Local energies for two bosons and an impurity on a pentagon

The bonds ⟨ij⟩ are 1–2, 1–5, 2–3, 3–4, 4–5. Two bosons hop with amplitude −t and an impurity with −t′. Two bosons on one site have energy U, and each boson on the impurity's site adds V. Enclose the lowest eigenvalue E₀ for
  (a) t = 1; t′ = 3; U = −8; V = 6
  (b) t = 1; t′ = 4; U = −2; V = −1
  (c) t = 1; t′ = 4; U = −2; V = 1

Bounds are rounded outwards (lower ones down, upper ones up). Percentages come from the rounded numbers as printed.

(a) Let ψ depend on the particles' sites, in the order named. No off-diagonal element is positive, so by Perron–Frobenius some ground state is nonnegative and has every symmetry. Up to the site permutations (1 2 3 4 5) and (1 2)(3 5), and exchanging the bosons, the amplitudes (with their weights) are ψ₁ on [1,1,1] (5), ψ₂ on [1,1,2] (10), ψ₃ on [1,1,3] (10), ψ₄ on [1,2,1] (20), ψ₅ on [1,2,3] (20), ψ₆ on [1,2,4] (10), ψ₇ on [1,3,1] (20), ψ₈ on [1,3,2] (10), ψ₉ on [1,3,4] (20). The weight w counts the configurations that share an amplitude. H is symmetric for the squared norm Σ wψ², and ⟨H⟩ = Σ wψ(Hψ)/Σ wψ². On the amplitudes, H acts as
  (Hψ)₁ = 4ψ₁ − 6ψ₂ − 4ψ₄
  (Hψ)₂ = −3ψ₁ − 8ψ₂ − 3ψ₃ − 2ψ₄ − 2ψ₅
  (Hψ)₃ = −3ψ₂ − 11ψ₃ − 2ψ₅ − 2ψ₆
  (Hψ)₄ = −ψ₁ − ψ₂ + 3ψ₄ − 3ψ₅ − ψ₇ − ψ₈
  (Hψ)₅ = −ψ₂ − ψ₃ − 3ψ₄ − 3ψ₆ − ψ₇ − ψ₉
  (Hψ)₆ = −2ψ₃ − 6ψ₅ − 2ψ₉
  (Hψ)₇ = −ψ₄ − ψ₅ + 5ψ₇ − 3ψ₈ − 4ψ₉
  (Hψ)₈ = −2ψ₄ − 6ψ₇ − 2ψ₉
  (Hψ)₉ = −ψ₅ − ψ₆ − 4ψ₇ − ψ₈ − 3ψ₉
The row sums are −6, −18, −18, −4, −10, −10, −4, −10, −10, so E₀ ≥ −18 (Gershgorin).

For any positive ψ, the lowest level is a weighted average of the entry-by-entry ratios Hψ/ψ, as the overlap of ψ with that nonnegative ground state shows. So the least ratio is a lower bound (Barta), while ⟨H⟩ is an upper bound. ψ = (2, 5, 6, 1, 2, 2, 1, 1, 1) gives Hψ = (−26, −70, −89, −12, −22, −26, −5, −10, −12), with ratios of about −13, −14, −14.83, −12, −11, −13, −5, −10, −12. The least gives E₀ ≥ −89/6 ≥ −14.8334, and ⟨H⟩ = (−260 − 3500 − 5340 − 240 − 880 − 520 − 100 − 100 − 240)/(20 + 250 + 360 + 20 + 80 + 40 + 20 + 10 + 20) = −559/41 ≤ −13.6341.

ψ = (5, 13, 18, 2, 4, 5, 1, 1, 2) gives Hψ = (−66, −185, −255, −26, −55, −64, −12, −14, −20), with ratios of about −13.2, −14.23, −14.17, −13, −13.75, −12.8, −12, −14, −10. The least gives E₀ ≥ −185/13 ≥ −14.2308, and ⟨H⟩ = (−1650 − 24050 − 45900 − 1040 − 4400 − 3200 − 240 − 140 − 800)/(125 + 1690 + 3240 + 80 + 320 + 250 + 20 + 10 + 80) ≤ −14.0017.

Hence −14.2308 ≤ E₀ ≤ −14.0017, a gap of 3.8% of the trial energy's depth below the best unsymmetrized configuration (at −8). Numerically (uncertified) E₀ ≈ −14.0458, so the lower bound has 81% of the slack.

(b) Now
  (Hψ)₁ = −4ψ₁ − 8ψ₂ − 4ψ₄
  (Hψ)₂ = −4ψ₁ − 2ψ₂ − 4ψ₃ − 2ψ₄ − 2ψ₅
  (Hψ)₃ = −4ψ₂ − 6ψ₃ − 2ψ₅ − 2ψ₆
  (Hψ)₄ = −ψ₁ − ψ₂ − 5ψ₄ − 4ψ₅ − ψ₇ − ψ₈
  (Hψ)₅ = −ψ₂ − ψ₃ − 4ψ₄ − 4ψ₆ − ψ₇ − ψ₉
  (Hψ)₆ = −2ψ₃ − 8ψ₅ − 2ψ₉
  (Hψ)₇ = −ψ₄ − ψ₅ − 2ψ₇ − 4ψ₈ − 5ψ₉
  (Hψ)₈ = −2ψ₄ − 8ψ₇ − 2ψ₉
  (Hψ)₉ = −ψ₅ − ψ₆ − 5ψ₇ − ψ₈ − 4ψ₉
The row sums are −16, −14, −14, −13, −12, −12, −13, −12, −12, so E₀ ≥ −16.

ψ = (5, 4, 4, 3, 3, 3, 2, 2, 2) gives Hψ = (−64, −56, −52, −40, −36, −36, −28, −26, −26), with ratios of about −12.8, −14, −13, −13.33, −12, −12, −14, −13, −13. The least gives E₀ ≥ −14, and ⟨H⟩ = (−1600 − 2240 − 2080 − 2400 − 2160 − 1080 − 1120 − 520 − 1040)/(125 + 160 + 160 + 180 + 180 + 90 + 80 + 40 + 80) = −2848/219 ≤ −13.0045.

ψ = (18, 15, 14, 11, 10, 10, 9, 9, 8) gives Hψ = (−236, −200, −184, −146, −130, −124, −115, −110, −106), with ratios of about −13.11, −13.33, −13.14, −13.27, −13, −12.4, −12.78, −12.22, −13.25. The least gives E₀ ≥ −40/3 ≥ −13.3334, and ⟨H⟩ = (−21240 − 30000 − 25760 − 32120 − 26000 − 12400 − 20700 − 9900 − 16960)/(1620 + 2250 + 1960 + 2420 + 2000 + 1000 + 1620 + 810 + 1280) = −4877/374 ≤ −13.0401.

Hence −13.3334 ≤ E₀ ≤ −13.0401, a gap of 3.2% of the trial energy's depth below the best unsymmetrized configuration (at −4). Numerically E₀ ≈ −13.0546, so the lower bound has 95% of the slack.

(c) Now
  (Hψ)₁ = −8ψ₂ − 4ψ₄
  (Hψ)₂ = −4ψ₁ − 2ψ₂ − 4ψ₃ − 2ψ₄ − 2ψ₅
  (Hψ)₃ = −4ψ₂ − 6ψ₃ − 2ψ₅ − 2ψ₆
  (Hψ)₄ = −ψ₁ − ψ₂ − 3ψ₄ − 4ψ₅ − ψ₇ − ψ₈
  (Hψ)₅ = −ψ₂ − ψ₃ − 4ψ₄ − 4ψ₆ − ψ₇ − ψ₉
  (Hψ)₆ = −2ψ₃ − 8ψ₅ − 2ψ₉
  (Hψ)₇ = −ψ₄ − ψ₅ − 4ψ₈ − 5ψ₉
  (Hψ)₈ = −2ψ₄ − 8ψ₇ − 2ψ₉
  (Hψ)₉ = −ψ₅ − ψ₆ − 5ψ₇ − ψ₈ − 4ψ₉
The row sums are −12, −14, −14, −11, −12, −12, −11, −12, −12, so E₀ ≥ −14.

ψ = (6, 6, 6, 4, 4, 4, 3, 3, 3) gives Hψ = (−64, −76, −76, −46, −50, −50, −35, −38, −38), with ratios of about −10.67, −12.67, −12.67, −11.5, −12.5, −12.5, −11.67, −12.67, −12.67. The least gives E₀ ≥ −38/3 ≥ −12.6667, and ⟨H⟩ = (−1920 − 4560 − 4560 − 3680 − 4000 − 2000 − 2100 − 1140 − 2280)/(180 + 360 + 360 + 320 + 320 + 160 + 180 + 90 + 180) = −2624/215 ≤ −12.2046.

ψ = (66, 77, 83, 46, 52, 54, 37, 39, 40) gives Hψ = (−800, −946, −1018, −565, −637, −662, −454, −468, −490), with ratios of about −12.12, −12.29, −12.27, −12.28, −12.25, −12.26, −12.27, −12, −12.25. The least gives E₀ ≥ −86/7 ≥ −12.2858, and ⟨H⟩ = (−264000 − 728420 − 844940 − 519800 − 662480 − 357480 − 335960 − 182520 − 392000)/(21780 + 59290 + 68890 + 42320 + 54080 + 29160 + 27380 + 15210 + 32000) ≤ −12.2464.

Hence −12.2858 ≤ E₀ ≤ −12.2464, a gap of 0.38% of the trial energy's depth below the best unsymmetrized configuration (at −2). Numerically E₀ ≈ −12.2468, so the lower bound has 99% of the slack.